Pairing of 14 active electrons in shells of a cubic grain: quasi-spin bounds

Above one frozen level, the model keeps four levels at ε = 0, 3, 5, 6 (in model units), with room for Ω = 3, 3, 3, 1 time-reversed pairs. All 14 electrons are paired (seniority 0). With p_j pairs in level j, and S₊ = Σ S_j₊ creating a pair in any state,
H = 6 p₂ + 10 p₃ + 12 p₄ − G S₊S₋, G = 3.
Bound the lowest energy E in this sector.

Bounds are rounded outwards (lower ones down, upper ones up), and the terms that go into them to the safe side. Gaps come from the printed numbers, unless stated otherwise.

The levels are quasi-spins 3/2, 3/2, 3/2, 1/2, with S_j₊S_j₋ = p_j(Ω_j − p_j + 1). The Fermi sea p = (3, 3, 1, 0) gives E ≤ 28 − 3·(3·1 + 3·1 + 1·3) = 1. The total quasi-spin is ≤ 5, so its Casimir gives S₊S₋ ≤ 7·4 = 28 and E ≥ 28 − 3·28 = −56. The state φ that attains 28 fills each level to 7/10, and has energy (7/10)·60 − 84 ≤ −42.0.

Cauchy–Schwarz. Here the hole ordering S₊S₋ = S₋S₊ + 4 does better. With weights w = 0.25, 0.3, 0.32, 0.13 of sum 1, S₋S₊ ≤ Σ S_j₋S_j₊/w_j, so H ≥ Σ f_j(p_j) − 12 with convex f_j:
f₁ = −(3/0.25)(p + 1)(3 − p), increments −12.0, 12.0, 36.0
f₂ = 6 p − (3/0.3)(p + 1)(3 − p), increments −4.0, 16.0, 36.0
f₃ = 10 p − (3/0.32)(p + 1)(3 − p), increments 0.6, 19.4, 38.1
f₄ = 12 p − (3/0.13)(p + 1)(1 − p), increments 35.1
The 7 smallest increments end at 35.1 (next: 36.0) and give p = (2, 2, 2, 1), so E ≥ −36 − 18 − 8.13 + 12 − 12 ≥ −62.2.

Schur complement. The state φ draws 7 of 10 places without replacement, so its energy variance is (7·3/9)·[552/10 − (60/10)²] ≤ 44.8. Orthogonal to φ the quasi-spin is ≤ 4, so S₊S₋ ≤ 6·3 and H ≥ 28 − 3·18 = −26. The lower root of (−42 − E)(−26 − E) = 44.8 gives E ≥ −44.44.

Two-level pieces. Write H as a sum of three pieces, each with one step of the spectrum and a share of G, so that E is at least the sum of their minima. With q pairs above level k, a piece is tridiagonal in q, for two quasi-spins that Perron–Frobenius makes maximal.
k | piece | quasi-spins | q | lowest ≥
1 | 6 q − 1.44 S₊S₋ | 3/2, 7/2 | 4 to 7 | −12.033
2 | 4 q − 1.17 S₊S₋ | 3, 2 | 1 to 4 | −22.348
3 | 2 q − 0.39 S₊S₋ | 9/2, 1/2 | 0 to 1 | −9.771
Piece 1 has diagonal (−3.36, 2.64, 14.4, 31.92) and off-diagonal −1.44·(√45, √48, √21). Shifted by 12.033, its pivots are 8.67, 3.91, 1.00, 0.57 > 0.
Piece 2 has diagonal (−7.7, −10.72, −9.06, −2.72) and off-diagonal −1.17·(6, √60, √48). Shifted by 22.348, its pivots are 14.6, 8.26, 3.35, 0.0072 > 0.
Piece 3 has diagonal (−8.19, −7.75) and off-diagonal −0.39·(√21). Shifted by 9.771, its pivots are 1.58, 0.00070 > 0.
Summing all three, E ≥ −44.16.

Barta. No off-diagonal element of H is positive, so E is at least the least local energy Hψ/ψ of any ψ > 0. With the amplitude Π x_j^p_j on each placement of the 7 pairs, Hψ/ψ = Σ 2ε_j p_j − G[7 + (Σ p_j/x_j)(Σ (Ω_j − p_j) x_j)]. For x = 1, 0.836, 0.727, 0.673, the five lowest of the 16 fillings p and the highest are
(3, 3, 0, 1): 30 − 3·(7 + 8.07441·2.181) ≥ −43.831
(3, 3, 1, 0): 28 − 3·(7 + 7.9641·2.127) ≥ −43.819
(0, 3, 3, 1): 60 − 3·(7 + 9.201·3) ≥ −43.809
(3, 0, 3, 1): 42 − 3·(7 + 8.61244·2.508) ≥ −43.800
(3, 2, 1, 1): 34 − 3·(7 + 8.2538·2.29) ≥ −43.704
(1, 3, 3, 0): 48 − 3·(7 + 8.7151·2.673) ≥ −42.887
So E ≥ −43.831.

The projected BCS state (S₁₊ + 0.83 S₂₊ + 0.72 S₃₊ + 0.67 S₄₊)⁷|0⟩/7! has a squared norm of about 8.68, the t⁷ coefficient of (1 + t)³ (1 + 0.6889 t)³ (1 + 0.5184 t)³ (1 + 0.4489 t). It has ⟨p⟩ ≈ 2.36, 2.13, 1.92, 0.601 and, from unrounded values, Σ 2ε_j⟨p_j⟩ ≤ 39.1298 and ⟨S₊S₋⟩ ≥ 27.52781, so E ≤ 39.1298 − 3·27.52781 ≤ −43.453. Barta's least and greatest local energies Hψ/ψ for a converged ψ > 0 (16 components, 10 ms) give −43.455 ≤ E ≤ −43.454, with ⟨p⟩ ≈ 2.36, 2.12, 1.92, 0.601. That upper bound is a gain of 44.454 on the sea, of which this projected state misses 0.0022%.

The column G = 3 gives the gap from each lower bound above to −43.454, as a share of that gain. The other two use their own gains, and retuned, unrounded bounds.
method | G = 0.75 | G = 3 | G = 12 | time
Casimir | 167% | 28% | 6.4% | <1 ms
Cauchy–Schwarz | 92% | 42% | 34% | 40 ms
Schur | 105% | 2.2% | 0.023% | <1 ms
two-level pieces | 31% | 1.6% | 0.082% | 30 ms
Barta | 14% | 0.85% | 0.047% | 20 ms